A relativistic kinetic energy with a quartic potential on the line

(a) A particle on the line has H = √(p² + M²) + V with M = 0 and V = x⁴ − |x|³/4 + 4x² (ħ = c = 1). Enclose its lowest energy E₀.
(b) As in (a), with M = 1/2.

Bounds are rounded outwards (lower ones down, upper ones up). Gaps and percentages come from the rounded numbers as printed.

(a) As e^(−t|p|) preserves positivity, Barta's |p| ≥ (|p|φ)/φ holds for φ > 0. On the Poisson kernel b(b² + x²)^(−1), |p| acts as −∂/∂b. Take x > 0, since all terms are even.

φ = (4/9 + x²)^(−1) gives |p| ≥ (2/3 − 3x²/2)/(4/9 + x²). With U = V + (2/3 − 3x²/2)/(4/9 + x²),
  (9x² + 4)(U − 4/3) = 9x⁶ − 9x⁵/4 + 40x⁴ − x³ − 19x²/2 + 2/3 = x(x − 1/3)²(9x³ + 15x²/4 + 83x/2 + 105/4) + (61/18)(x − 105/244)² + 229/5856 ≥ 0
so E₀ ≥ 4/3 > 1.333.

Upper bound. The state ψ = e^(−a²x²/2) has ⟨H⟩ = a/√π + 3/(4a⁴) − 1/(4√π·a³) + 2/a². That is least near a = 2.00, and a = 2 gives E₀ ≤ 2/√π + 3/64 − 1/(32√π) + 1/2 < 1.658.

So 1.333 ≤ E₀ ≤ 1.658, a gap of 20% of the height above M + min V (1.65). Numerically (uncertified) E₀ ≈ 1.6535. On the same scale the lower bound misses it by 19%, and the upper by 0.27%.

(b) By Cauchy–Schwarz, √(p² + M²) ≥ k|p| + M√(1 − k²) for 0 ≤ k ≤ 1.

φ = (4/9 + x²)^(−1) gives |p| ≥ (2/3 − 3x²/2)/(4/9 + x²). With k = 12/13 and U = V + (12/13)((2/3 − 3x²/2)/(4/9 + x²)),
  (9x² + 4)(U − 5/4) = 9x⁶ − 9x⁵/4 + 40x⁴ − x³ − 401x²/52 + 7/13 = (x − 1/3)²(9x⁴ + 15x³/4 + 83x²/2 + 105x/4 + 63/13) + 155x²/468 + 49x/156 ≥ 0
so E₀ ≥ 5/4 + 5/26 = 75/52 > 1.44.

Upper bound. The state ψ = e^(−a²x²/2) has ⟨H⟩ ≤ √(a²/2 + 1/4) + 3/(4a⁴) − 1/(4√π·a³) + 2/a², by concavity of the root. That is least near a = 1.91, and a = 2 gives E₀ ≤ 3/2 + 3/64 − 1/(32√π) + 1/2 < 2.03.

So 1.44 ≤ E₀ ≤ 2.03, a gap of 45% of the height above M + min V (1.32). Numerically (uncertified) E₀ ≈ 1.817. On the same scale the lower bound misses it by 29%, and the upper by 16%.